Moments of a positive wave function for a particle on the 3-sphere

(a) A particle on the unit 3-sphere has H = −∇² + V with V = −2 cos θ (ħ²/2m = 1), where θ is the angle from a pole. E₀ is its lowest energy. Enclose E₀ by the method of Handy and Bessis, with no trial state.
(b) As in (a), with V = −6 cos θ.

Bounds are rounded outwards (lower ones down, upper ones up). Gaps and percentages come from the rounded numbers as printed.

(a) The ground state has no node, so work among functions of θ alone. Here ∇²ψ = ψ″ + 2ψ′ cot θ, with weight sin²θ. With c = cos θ ∈ [−1, 1], V = −2c.

The lowest eigenfunction ψ is positive, so μₙ = (cⁿ, ψ) are moments of a positive measure; set μ₀ = 1. Moving H onto the test function gives Eμₙ = (Hcⁿ, ψ), which fixes each next moment.

Eμ₀ = −2μ₁ gives μ₁ = −E/2. As 1 − c ≥ 0, μ₀ − μ₁ ≥ 0, that is E ≥ −2. As c + 1 ≥ 0, μ₀ + μ₁ ≥ 0, that is E ≤ 2.

Eμ₁ = 3μ₁ − 2μ₂ gives μ₂ = (E² − 3E)/4. As (c + 1)(1 − c) ≥ 0, μ₀ − μ₂ ≥ 0, that is −E² + 3E + 4 ≥ 0. Its real zeros are near −1.0000 and 4.00. It is negative on [−2, −1.01], so E₀ > −1.01. By Cauchy–Schwarz, μ₀μ₂ − μ₁² ≥ 0, that is E ≤ 0.

Eμ₂ = −2μ₀ + 8μ₂ − 2μ₃ gives μ₃ = (−E³ + 11E² − 24E − 8)/8. By Cauchy–Schwarz with weight 1 − c, (μ₀ − μ₁)(μ₂ − μ₃) − (μ₁ − μ₂)² ≥ 0, that is −5E³ − E² + 44E + 16 ≥ 0. Its real zeros are near −2.87, −0.36617 and 3.04. It is negative on [−1.01, −0.367], so E₀ > −0.367. By Cauchy–Schwarz with weight 1 + c, (μ₀ + μ₁)(μ₂ + μ₃) − (μ₁ + μ₂)² ≥ 0, that is −5E³ + 31E² − 52E − 16 ≥ 0. Its real zero is near −0.26428. It is negative on [−0.264, 0], so E₀ < −0.264.

Eμ₃ = −6μ₁ + 15μ₃ − 2μ₄ gives μ₄ = (E⁴ − 26E³ + 189E² − 328E − 120)/16. By Cauchy–Schwarz with weight 1 − c², (μ₀ − μ₂)(μ₂ − μ₄) − (μ₁ − μ₃)² ≥ 0, that is −7E⁵ + 98E⁴ − 343E³ − 136E² + 1304E + 416 ≥ 0. Its real zeros are near −1.56, −0.317710, 3.08, 4.97 and 7.83. It is negative on [−0.367, −0.3178], so E₀ > −0.3178. By Cauchy–Schwarz with weight c², μ₂μ₄ − μ₃² ≥ 0, that is −7E⁵ + 98E⁴ − 383E³ + 464E² − 24E − 64 ≥ 0. Its real zeros are near −0.309157, 0.510, 2.13, 3.23 and 8.44. It is negative on [−0.3091, −0.264], so E₀ < −0.3091.

Eμ₄ = −12μ₂ + 24μ₄ − 2μ₅ gives μ₅ = (−E⁵ + 50E⁴ − 813E³ + 4816E² − 7608E − 2880)/32. As (c + 1)²(1 − c)³ ≥ 0, μ₀ − μ₁ − 2μ₂ + 2μ₃ + μ₄ − μ₅ ≥ 0, that is E⁵ − 48E⁴ + 753E³ − 4366E² + 6824E + 2608 ≥ 0. Its real zeros are near −0.315124, 3.12, 8.14, 14.3 and 22.7. It is negative on [−0.3178, −0.3152], so E₀ > −0.3152. As (c + 1)³(1 − c)² ≥ 0, μ₀ + μ₁ − 2μ₂ − 2μ₃ + μ₄ + μ₅ ≥ 0, that is −E⁵ + 52E⁴ − 857E³ + 5090E² − 8040E − 3024 ≥ 0. Its real zeros are near −0.311435, 3.11, 7.97, 14.8 and 26.4. It is negative on [−0.3114, −0.3091], so E₀ < −0.3114.

Eμ₅ = −20μ₃ + 35μ₅ − 2μ₆ gives μ₆ = (E⁶ − 85E⁵ + 2563E⁴ − 33191E³ + 175288E² − 261480E − 100160)/64. As (c + 1)³(1 − c)³ ≥ 0, μ₀ − 3μ₂ + 3μ₄ − μ₆ ≥ 0, that is −E⁶ + 85E⁵ − 2551E⁴ + 32879E³ − 173068E² + 257688E + 98784 ≥ 0. Its real zeros are near −0.313371, 3.11, 8.06, 15.0, 23.4 and 35.7. It is negative on [−0.3152, −0.3134], so E₀ > −0.3134. As (c + 1)⁴(1 − c)² ≥ 0, μ₀ + 2μ₁ − μ₂ − 4μ₃ − μ₄ + 2μ₅ + μ₆ ≥ 0, that is E⁶ − 89E⁵ + 2759E⁴ − 36307E³ + 193428E² − 289848E − 110880 ≥ 0. Its real zeros are near −0.313160, 3.11, 8.05, 15.0, 24.2 and 39.0. It is negative on [−0.3131, −0.3114], so E₀ < −0.3131.

So −0.31340 ≤ E₀ ≤ −0.31310, a gap of 0.018% of the zero-point energy (1.69). Numerically (uncertified) E₀ ≈ −0.313280. On the same scale the lower bounds −2.00000, −1.01000, −0.36700, −0.31780, −0.31520 and −0.31340 miss it by 100%, 41%, 3.2%, 0.27%, 0.11% and 0.0071%, and the upper bounds 2.00000, 0.00000, −0.26400, −0.30910, −0.31140 and −0.31310 by 137%, 19%, 2.9%, 0.25%, 0.11% and 0.011%.

(b) With c = cos θ ∈ [−1, 1], V = −6c.

Eμ₀ = −6μ₁ gives μ₁ = −E/6. As 1 − c ≥ 0, μ₀ − μ₁ ≥ 0, that is E ≥ −6. As c + 1 ≥ 0, μ₀ + μ₁ ≥ 0, that is E ≤ 6.

Eμ₁ = 3μ₁ − 6μ₂ gives μ₂ = (E² − 3E)/36. As (c + 1)(1 − c) ≥ 0, μ₀ − μ₂ ≥ 0, that is −E² + 3E + 36 ≥ 0. Its real zeros are near −4.685 and 7.68. It is negative on [−6, −4.7], so E₀ > −4.7. By Cauchy–Schwarz, μ₀μ₂ − μ₁² ≥ 0, that is E ≤ 0.

Eμ₂ = −2μ₀ + 8μ₂ − 6μ₃ gives μ₃ = (−E³ + 11E² − 24E − 72)/216. By Cauchy–Schwarz with weight 1 − c, (μ₀ − μ₁)(μ₂ − μ₃) − (μ₁ − μ₂)² ≥ 0, that is −5E³ − 33E² + 108E + 432 ≥ 0. Its real zeros are near −7.95, −2.6901 and 4.04. It is negative on [−4.7, −2.7], so E₀ > −2.7. By Cauchy–Schwarz with weight 1 + c, (μ₀ + μ₁)(μ₂ + μ₃) − (μ₁ + μ₂)² ≥ 0, that is −5E³ + 63E² − 180E − 432 ≥ 0. Its real zero is near −1.5084. It is negative on [−1.5, 0], so E₀ < −1.5.

Eμ₃ = −6μ₁ + 15μ₃ − 6μ₄ gives μ₄ = (E⁴ − 26E³ + 189E² − 72E − 1080)/1296. By Cauchy–Schwarz with weight 1 − c², (μ₀ − μ₂)(μ₂ − μ₄) − (μ₁ − μ₃)² ≥ 0, that is −7E⁵ + 98E⁴ + 105E³ − 5256E² + 3672E + 33696 ≥ 0. Its real zeros are near −6.31, −2.2731 and 3.37. It is negative on [−2.7, −2.28], so E₀ > −2.28. By Cauchy–Schwarz with weight c², μ₂μ₄ − μ₃² ≥ 0, that is −7E⁵ + 98E⁴ − 255E³ + 144E² − 216E − 5184 ≥ 0. Its real zeros are near −2.04436, 4.38 and 10.7. It is negative on [−2.044, −1.5], so E₀ < −2.044.

Eμ₄ = −12μ₂ + 24μ₄ − 6μ₅ gives μ₅ = (−E⁵ + 50E⁴ − 813E³ + 4176E² + 648E − 25920)/7776.

Eμ₅ = −20μ₃ + 35μ₅ − 6μ₆ gives μ₆ = (E⁶ − 85E⁵ + 2563E⁴ − 31911E³ + 137592E² + 65880E − 855360)/46656. As (c + 1)³(1 − c)³ ≥ 0, μ₀ − 3μ₂ + 3μ₄ − μ₆ ≥ 0, that is −E⁶ + 85E⁵ − 2455E⁴ + 29103E³ − 121068E² − 61992E + 785376 ≥ 0. Its real zeros are near −2.16367, 3.54, 8.84, 13.5, 21.7 and 39.6. It is negative on [−2.28, −2.164], so E₀ > −2.164. As (c + 1)²(1 − c)⁴ ≥ 0, μ₀ − 2μ₁ − μ₂ + 4μ₃ − μ₄ − 2μ₅ + μ₆ ≥ 0, that is E⁶ − 73E⁵ + 1927E⁴ − 22083E³ + 88884E² + 59400E − 520992 ≥ 0. Its real zeros are near −2.11264, 3.00, 8.83 and 29.7. It is negative on [−2.112, −2.044], so E₀ < −2.112.

So −2.164 ≤ E₀ ≤ −2.112, a gap of 1.3% of the zero-point energy (3.86). Numerically (uncertified) E₀ ≈ −2.1409. On the same scale the lower bounds −6.000, −4.700, −2.700, −2.280 and −2.164 miss it by 100%, 66%, 14%, 3.6% and 0.60%, and the upper bounds 6.000, 0.000, −1.500, −2.044 and −2.112 by 211%, 55%, 17%, 2.5% and 0.75%.